Moment bounds for ions of spin 1/2 and 3/2 joined by a ligand at 150°

The cluster has six orbitals and eight electrons, with model parameters in eV:
- ion A: orbital d₁ at ε = −2; U = 4
- ligand L: orbitals x and y at ε = −6; U = 3, J = 0.6
- ion B: orbitals d₁, d₂ and d₃ at ε = −6.8; U = 4, J = 0.8
Each atom has Σ εᵢnᵢ + U Σ nᵢ↑nᵢ↓, plus Kanamori's (U − 5J/2)nᵢnⱼ − 2J Sᵢ·Sⱼ + J(c†ᵢ↑c†ᵢ↓cⱼ↓cⱼ↑ + h.c.) for each pair of its orbitals. The hopping −t Σσ (c†ᵢσ cⱼσ + h.c.) has t = 0.77 for A(d₁)–L(x); t = −0.77 for B(d₁)–L(x); t = 0.21 for A(d₁)–L(y) and B(d₁)–L(y).

E(S) is this finite model's lowest energy with total spin S, measured from −29.6 eV, the rounded minimum without hopping. Do high-degree operators on single atoms or bilinears between atoms give the better lower bound?

Bounds are rounded outwards (lower ones down, upper ones up). Gaps and percentages come from the printed numbers, and those marked ≤ are rounded up.

Writing n(s) for n electrons with spin s, the interacting atoms have these lowest energies at and near their fillings:
- A: 0(0) at 0; 1(1/2) at −2; 2(0) at 0
- L: 2(0) at −9.6; 2(1) at −10.8; 3(1/2) at −12; 4(0) at −12
- B: 2(0) at −10.4; 2(1) at −12; 3(1/2) at −13.2; 3(3/2) at −15.6; 4(0) at −12; 4(1) at −13.6

Without hopping, a lowest state has 1(1/2) on A, 4(0) on L and 3(3/2) on B, at −2 − 12 − 15.6. With it, numerical eigenvectors give E(0) ≤ 1.0897, E(1) ≤ −0.57549 and E(2) ≤ −0.51850. For certified lower bounds we minimize ⟨H⟩ over symmetric moments that make ⟨X†Y⟩ positive semidefinite for X and Y in one list for the whole cluster, in a state annihilated by Σnᵢ − 8, by the total Sᶻ − S and S⁺, and by operators that lead to an impossible sector. The list always has 1, c, c† and the bilinears within each atom.

One route adds the bilinears between atoms, which gives the D, Q and G conditions. The other makes each interacting atom's density matrix positive, and adds the spin-½ parts of its cubic operators c†cc and quintic ones c†c†ccc, with adjoints, in which just one orbital, a hopping one, appears an odd number of times. For example, with L's orbitals numbered in order, the commutator of c₁↑ with that atom's energy is −6c₁↑ + 3n₁↓c₁↑ + 1.2n₂↑c₁↑ + 1.8n₂↓c₁↑ − 0.6S⁻₂c₁↓ + 0.6c†₁↓c₂↓c₂↑. Spin dressing adds Sᶻc↑ + S⁻c↓, with an ion's spin and another atom's hopping electron.

constraints | moments for each S | seconds | E(1) ≥ | E(2) ≥ | gap/|E(1)|
atomic density matrices | 165, 165 | 0.3 | −0.869 | −0.5217 | 51%
those + cubic | 315, 315 | 1.3 | −0.6149 | −0.51851 | 6.8%
those + cubic + quintic | 827, 827 | 8.1 | −0.6139 | −0.51851 | 6.7%
DQG | 278, 278 | 0.7 | −0.57551 | −0.51851 | ≤0.01%
DQG + atomic density matrices | 323, 323 | 1.8 | −0.57551 | −0.51851 | ≤0.01%
both routes | 923, 923 | 13 | −0.57550 | −0.51851 | ≤0.01%
both + spin dressing | 1227, 1227 | 24 | −0.57550 | −0.51851 | ≤0.01%

For the triplet, which hopping takes down to −0.575 eV, DQG ends within 0.02 meV, while the atomic route leaves 38.41 meV. The trial states put the quintet 56.99 meV above the triplet, and the table proves at least 56.98 meV. These are some uncertified optimal moments for S = 1, each rounded on its own, where a hop is Σσ (c†c + h.c.).

mean of | first row | with cubic | DQG | last row | trial state, symmetrized
electrons in A(d₁) | 1.001 | 1.106 | 1.105 | 1.105 | 1.105
electrons in L(x) | 1.666 | 1.759 | 1.792 | 1.792 | 1.792
electrons in L(y) | 1.990 | 1.986 | 1.989 | 1.989 | 1.989
electrons in B(d₁) | 1.097 | 1.149 | 1.114 | 1.114 | 1.114
electrons in B(d₂) | 1.122 | 1.000 | 1.000 | 1.000 | 1.000
spin squared on A | 0.749 | 0.664 | 0.665 | 0.665 | 0.665
spin squared on B | 3.125 | 3.477 | 3.542 | 3.542 | 3.543
hop A(d₁)–L(x) | 1.044 | 0.739 | 0.657 | 0.657 | 0.657
hop A(d₁)–L(y) | 0.100 | 0.147 | 0.130 | 0.130 | 0.130
hop L(x)–B(d₁) | −0.955 | −0.687 | −0.648 | −0.648 | −0.648
hop L(y)–B(d₁) | 0.075 | 0.133 | 0.127 | 0.127 | 0.127
spin product of A and B | −0.829 | −1.016 | −1.053 | −1.053 | −1.053

Scaling every hopping changes the comparison as follows, leaving out S = 2 (within 1 meV throughout).

S | factor | E(S) ≤ | with cubic | gap | DQG | gap
1 | 0.25 | −0.039490 | −0.03980 | 0.79% | −0.039492 | ≤0.01%
1 | 0.5 | −0.15444 | −0.1588 | 2.8% | −0.15445 | ≤0.01%
1 | 2 | −1.94988 | −2.060 | 5.6% | −1.94992 | ≤0.01%
1 | 4 | −5.69462 | −5.865 | 3.0% | −5.69464 | ≤0.01%